Local-energy lower bounds in the M = 0⁺ sector of charges −2, −1, +2 with masses 1, 1, 2 in a plane

Particles 1, 2 and 3 have charges −2, −1, +2 and masses 1, 1, 2, and move in a continuous plane, with 1/r potentials. With ħ = 1,
H = p₁²/2 + p₂²/2 + p₃²/4 − 4/r₁ − 2/r₂ + 2/r₁₂,
where r₁ and r₂ are measured from particle 3 and p₃ = −p₁ − p₂.
The M = 0⁺ sector has angular momentum 0 and even parity under reflection. Its continuum starts at E∞ = −64/3, the 1s energy of the pair (1, 3), whose reduced mass is 2/3. Bound the bottom E₁ of its spectrum from below without knowing any higher level, with gaps relative to |E∞|.

Bounds and the final range are rounded outwards (lower ends down, upper ends up). Gaps come from the printed numbers.

Barta's inequality. Take φ = exp(−S), which needn't be normalizable. Writing ψ = φf gives ⟨H⟩ = ∫ |φ|² Σᵢ|∇ᵢf|²/(2mᵢ) + ⟨Hφ/φ⟩, so E₁ is at least the infimum of the local energy Hφ/φ = V + Σᵢ(ΔᵢS − |∇ᵢS|²)/(2mᵢ). The poles of the potential V cancel if S's slope in each distance is exactly that pair's reduced mass times its attraction, divided by ½ (in a plane), here (2/3) × 4/0.5, (2/3) × 2/0.5 and −0.5 × 2/0.5. That gives S₀ = (16/3)r₁ + (8/3)r₂ − 2r₁₂ and, with θᵢ the angle at particle i,
Hφ/φ = −92/3 + (32/3) cos θ₁ + (16/3) cos θ₂ − (64/9) cos θ₃.
This is least on a straight line, since a stationary triangle would need all three cosines' coefficients to share a strict sign. With particle 1, 2 or 3 in the middle it is −388/9, −292/9 or −68/9, so E₁ ≥ −388/9. Dropping the repulsion and p₃² gives −40, which is better. From above, 140 Hylleraas terms give E₁ ≤ −21.33349.

Cubic corrections. Take S = S₀ + P/(ℓ² + r₁² + r₂²) with ℓ = 0.3, where the cubic P leaves those slopes unchanged wherever two particles meet. Hφ/φ is concave in P, so the best P solves a convex problem. Its terms were dropped one at a time, always the one least missed on a sample of triangles. The table admits them in the reverse order, and gives the best bound so far:
term added | E₁ ≥ | gap/|E∞|
r₁₂² | −388/9 | 1.0
r₂(r₁² − r₁₂²) | −35.9 | 0.68
r₁³ | −30.23 | 0.42
[r₁r₂(r₁ + r₂ − r₁₂) + r₁₂(r₁² + r₂²)/2] | −30.01 | 0.41
r₁(r₂² − r₁₂²) | −29.72 | 0.39
r₁₂³ | −29.45 | 0.38
r₂³ | −27.88 | 0.31
r₁² | −27.31 | 0.28
r₂² | −27 | 0.27
r₁₂(r₁² − r₂²) | −26.89 | 0.26
With all the terms, ℓ = 0.05 gives −30.89, ℓ = 0.1 gives −29.06, ℓ = 0.7 gives −28.2 and ℓ = 2 gives −33.8.

Certificates. Clearing denominators turns Hφ/φ − E into a polynomial of degree 11, and its Bernstein coefficients are checked to be nonnegative on boxes of size and shape that cover all triangles, however large. With P's coefficients rounded, which can cost a little,
P = 0.41r₁₂² − 1.3r₂(r₁² − r₁₂²) proves E₁ ≥ −36.1;
P = 0.38r₁₂² − 1.1r₁³ − 0.82r₂(r₁² − r₁₂²) proves E₁ ≥ −30.32;
P = 0.309r₁² + 0.148r₂² + 0.293r₁₂² − 2.34r₁³ − 0.962r₂³ − 0.838r₁₂³ − 1.39r₁(r₂² − r₁₂²) − 1.82r₂(r₁² − r₁₂²) + 1.92[r₁r₂(r₁ + r₂ − r₁₂) + r₁₂(r₁² + r₂²)/2] proves E₁ ≥ −27.03. On a few triangles, the local energy of S₀ compares as follows with that for the last P, whose three parts use the unrounded slopes:
r₁, r₂, r₁₂ | Hφ/φ for S₀ | S's three slopes | V | terms linear in S | quadratic term | Hφ/φ
0.1, 0.2, 0.2 | −25.1 | 5.29, 2.64, −0.375 | −40.0 | 45.5 | −26.7 | −21.2
0.1, 0.5, 0.4 | −43.1 | 5.22, 1.64, 0.357 | −39.0 | 41.8 | −25.6 | −22.8
0.1, 0.5, 0.6 | −7.6 | 5.30, 1.71, 0.454 | −40.6667 | 39.5285 | −22.1065 | −23.2447
0.2, 0.1, 0.1 | −32.4 | 4.45, 2.81, −1.04 | −20.00 | 28.64 | −26.39 | −17.75
0.2, 0.3, 0.4 | −16.9 | 4.55, 2.37, 0.277 | −21.667 | 15.417 | −19.955 | −26.205
0.4, 0.5, 0.1 | −43.1 | 4.25, 2.47, −1.33 | 6.0 | 1.2 | −27.5 | −20.3
0.5, 0.2, 0.4 | −27.1 | 2.86, 3.03, 0.0152 | −13.0 | 15.9 | −15.9 | −13.0
0.6, 0.8, 1 | −20.0 | 3.44, 2.06, 0.468 | −7.2 | 2.8 | −14.0 | −18.4

What holds the cubic bound down at ℓ = 0.3. The dual optimum (uncertified) is a distribution over the triangles where Hφ/φ is least. Each row merges nearby triangles and shows the heaviest:
weight | r₁, r₂, r₁₂
43% | 0.182, 0.367, 0.494
18% | 0.109, 0.109, ≈ 0 (flat)
16% | infinitely large, as 1.00 : 1.00 : ≈ 0 (flat)
14% | infinitely large, as ≈ 0 : 1.00 : 1.00 (flat)
6% | ≈ 0, 0.308, 0.308 (flat)
3% | 0.251, ≈ 0, 0.251 (flat)
< 1% | all others

Higher degrees. Take S = S₀ + P/(ℓ² + r₁² + r₂²)ⁿ, with P of degree 2n + 1 and ℓ from a coarse scan:
n | coefficients | ℓ | E₁ ≥ | gap/|E∞| | seconds
1 | 10 | 0.3 | −26.89 | 0.26 | 2
2 | 40 | 0.3 | −21.758 | 0.020 | 10
3 | 98 | 0.3 | −21.3781 | 0.0021 | 70
So −21.3781 ≤ E₁ ≤ −21.33349. The binding energy lies between 0.00015 and 0.04477.